Bounds on the magnetization curve of the spin-1/2 Heisenberg antiferromagnet on a modulated square lattice, J = (1/2, 1, 2/3, 1)

Spins 1/2 sit on an infinite square lattice with a periodic pattern of couplings. Its 2D cell has nine sites (A1 to A4, B1 to B4, C), and B2(0,1) is B2 shifted by (0,1) cells. Each cell's 18 bonds form four symmetry classes:
class 1, J₁ = 1/2: A1–A3, A2–A4 (making dimers)
class 2, J₂ = 1: B1–B2, B1–B3, B2–B4, B3–B4 (making squares)
class 3, J₃ = 2/3: A1–B1, A1–B2(0,1), A2–B1, A2–B3(−1,0), A3–B3, A3–B4(0,1), A4–B2, A4–B4(−1,0) (making octagons)
class 4, J₄ = 1: A1–C, A2–C, A3–C(1,0), A4–C(0,−1) (making four-arm stars)
H = Σ J Sᵢ·Sⱼ − h Σ Sᶻᵢ counts each bond once, with ħ = 1. Bound the ground-state energy per site e at every h ≥ 0, and the field h* at which all spins become polarized.

Decimal bounds and ranges are rounded outwards (lower ends down, upper ends up). Gaps and the trial energy's size come from the rounded bounds.

Let c₁, c₂, c₃, c₄ be the mean of ⟨S·S⟩ over each class, and m that of ⟨Sᶻ⟩, which by site letter is m = (4/9)m(A) + (4/9)m(B) + (1/9)m(C). Then e = (1/9)c₁ + (4/9)c₂ + (16/27)c₃ + (4/9)c₄ − hm. A piece with total spin T has Tᶻ ≤ T, so any rising line under its levels, plotted against T, is an operator inequality in Tᶻ. Averaged over the piece's symmetry copies, it holds for these means in any state. S₁, S₂, … are a piece's spins as listed, and a sum of spins shares its letter with its quantum number.

The bond A1–A3 has levels −3/4, 1/4 at T = 0, 1, so c₁ ≥ max[−3/4, 2m(A) − 3/4].
The bond B1–B2 likewise gives c₂ ≥ max[−3/4, 2m(B) − 3/4].
The bond A1–B1 likewise gives c₃ ≥ max[−3/4, m(A) + m(B) − 3/4].
The bond A1–C likewise gives c₄ ≥ max[−3/4, m(A) + m(C) − 3/4].
(a) On the four-arm star {B1, A1, A2, B2, B3}, K = S₂+S₃+S₄+S₅ and T = S₁+K give S₁·K = (1/2)T(T+1) − (1/2)K(K+1) − 3/8. Its lowest level for each T is −1, −3/2, 1 at T = 1/2, 3/2, 5/2, and Tᶻ averages to 2m(A) + 3m(B). So
  2c₂ + 2c₃ ≥ max[−3/2, 5m(A) + (15/2)m(B) − 21/4].
(b) The four-arm star {C, A1, A2, A3(−1,0), A4(0,1)} has the levels of (a), and Tᶻ averages to 4m(A) + m(C). So
  4c₄ ≥ max[−3/2, 10m(A) + (5/2)m(C) − 21/4].
(c) On the square {A1, A2, B1, C} (opposite corners first), K = S₁+S₂, L = S₃+S₄ and T = K+L give K·L = (1/2)T(T+1) − (1/2)L(L+1) − (1/2)K(K+1). Its lowest level for each T is −2, −1, 1 at T = 0, 1, 2, and Tᶻ averages to 2m(A) + m(B) + m(C). So
  2c₃ + 2c₄ ≥ max[−2, 2m(A) + m(B) + m(C) − 2, 4m(A) + 2m(B) + 2m(C) − 3].
(d) The square {B1, B4, B2, B3} (opposite corners first) has the levels of (c), and Tᶻ averages to 4m(B). So
  4c₂ ≥ max[−2, 4m(B) − 2, 8m(B) − 3].

Minimizing e under these, with c₁ ≤ 1/4, c₂ ≤ 1/4, c₃ ≤ 1/4, c₄ ≤ 1/4, |m(A)| ≤ 1/2, |m(B)| ≤ 1/2 and |m(C)| ≤ 1/2, gives a broken line:
h | optimal c₁, c₂, c₃, c₄ | optimal m(A), m(B), m(C) | e ≥
0 to 8/21 | −3/4, −1/8, −5/8, −3/8 | −3/16, 5/16, 1/16 | −73/108 − (1/16)h
8/21 to 16/9 | −3/4, −1/4, −1/2, −3/8 | 0, 1/4, 0 | −71/108 − (1/9)h
16/9 to 15/8 | 3/28, −13/28, −2/7, −3/8 | 3/7, 1/28, −3/14 | −401/756 − (23/126)h
15/8 to 10/3 | 0, −1/4, −1/8, −3/8 | 3/8, 1/4, 0 | −19/54 − (5/18)h
10/3 to 41/12 | 0, 1/4, 1/8, −3/8 | 3/8, 1/2, 0 | 1/54 − (7/18)h
above 41/12 | 1/4, 1/4, 1/4, 1/4 | 1/2, 1/2, 1/2 | 43/108 − (1/2)h
As e is concave in h, and its slope is at least −1/2, only the corners need proof, each by a positive combination of the inequalities. For example:
  h = 0: e = (1/9)c₁ + (4/9)(c₂ + c₃) + (8/27)c₄ + (4/27)(c₃ + c₄) ≥ −1/12 − 1/3 − 1/9 − 4/27 = −73/108
  h = 15/8: e = (1/9)(c₁ − 2m(A)) + (5/27)(c₃ − m(A) − m(B)) + (4/135)c₄ + (1/1080)(8c₄ − 20m(A) − 5m(C)) + (11/54)(2c₃ + 2c₄ − 2m(A) − m(B) − m(C)) + (4/9)(c₂ − m(B)) ≥ −1/12 − 5/36 − 1/90 − 7/720 − 11/27 − 2/9 = −377/432
  h = 41/12: e = (1/27)(−m(B)) + (1/9)(c₁ − 2m(A)) + (4/9)(c₂ − 2m(B)) + (16/27)(c₃ − m(A) − m(B)) + (22/81)(c₄ − m(A) − m(C)) + (7/324)(8c₄ − 20m(A) − 5m(C)) ≥ −1/54 − 1/12 − 1/3 − 4/9 − 11/54 − 49/216 = −283/216

Trial states give upper bounds. In the cone state the spins have azimuth 0° at A1, 0° at A2, 180° at A3, 180° at A4, 180° at B1, 0° at B2, 0° at B3, 180° at B4, 180° at C, advancing by 180° and 180° per cell along the axes, and one polar angle θ. So e ≤ −(43/108) sin²θ + (43/108) cos²θ − (1/2)h cos θ, which is least at cos θ = (27/86)h, up to 1.
State 1 has all spins up: c₁ = 1/4, c₂ = 1/4, c₃ = 1/4, c₄ = 1/4 and m = 1/2, so e ≤ 43/108 − (1/2)h.

The pieces are added one at a time below. Gaps are relative to 0.398, the size of the trial energy at h = 0. The last column is what the inequalities allow once e is at most the trial energy, before that is rounded.
h | e ≥ from bonds | with (a) | with (b) | with (c) | with (d) | e ≤ | gap | m over its saturated value
0 | −1.195 | −0.862 | −0.695 | −0.676 | −0.676 | −0.398 (cone) | 70% | ≤ 0.51
0.5 | −1.195 | −0.882 | −0.735 | −0.713 | −0.713 | −0.417 (cone) | 74% | ≤ 0.61
1 | −1.195 | −0.936 | −0.811 | −0.769 | −0.769 | −0.476 (cone) | 74% | ≤ 0.69
1.5 | −1.195 | −0.991 | −0.887 | −0.852 | −0.825 | −0.574 (cone) | 63% | ≤ 0.77
2 | −1.195 | −1.071 | −0.982 | −0.961 | −0.908 | −0.712 (cone) | 49% | 0.03 to 0.85
2.5 | −1.204 | −1.173 | −1.093 | −1.078 | −1.047 | −0.888 (cone) | 40% | 0.17 to 0.92
3 | −1.288 | −1.275 | −1.204 | −1.197 | −1.186 | −1.104 (cone) | 21% | 0.41 to 0.99

Above h = 41/12 the lower bound equals the polarized state's energy, so h* ≤ 41/12. The cone is lower than that state up to h = 86/27. Small tilts εu, with u = −5, −5, 5, 5, 6, −6, −6, 6, 8 on A1, A2, A3, A4, B1, B2, B3, B4, C and reversed with each step along the first or second axis, do better. As Σ(uᵢ − uⱼ)² is 200, 576, 968 and 676 by class, they change a cell's energy by ε²/2 times hΣSᵢuᵢ² − ΣJSᵢSⱼ(uᵢ − uⱼ)² = 154h − 1498/3, which is negative for h < 107/33. So 3.242 ≤ h* ≤ 3.417.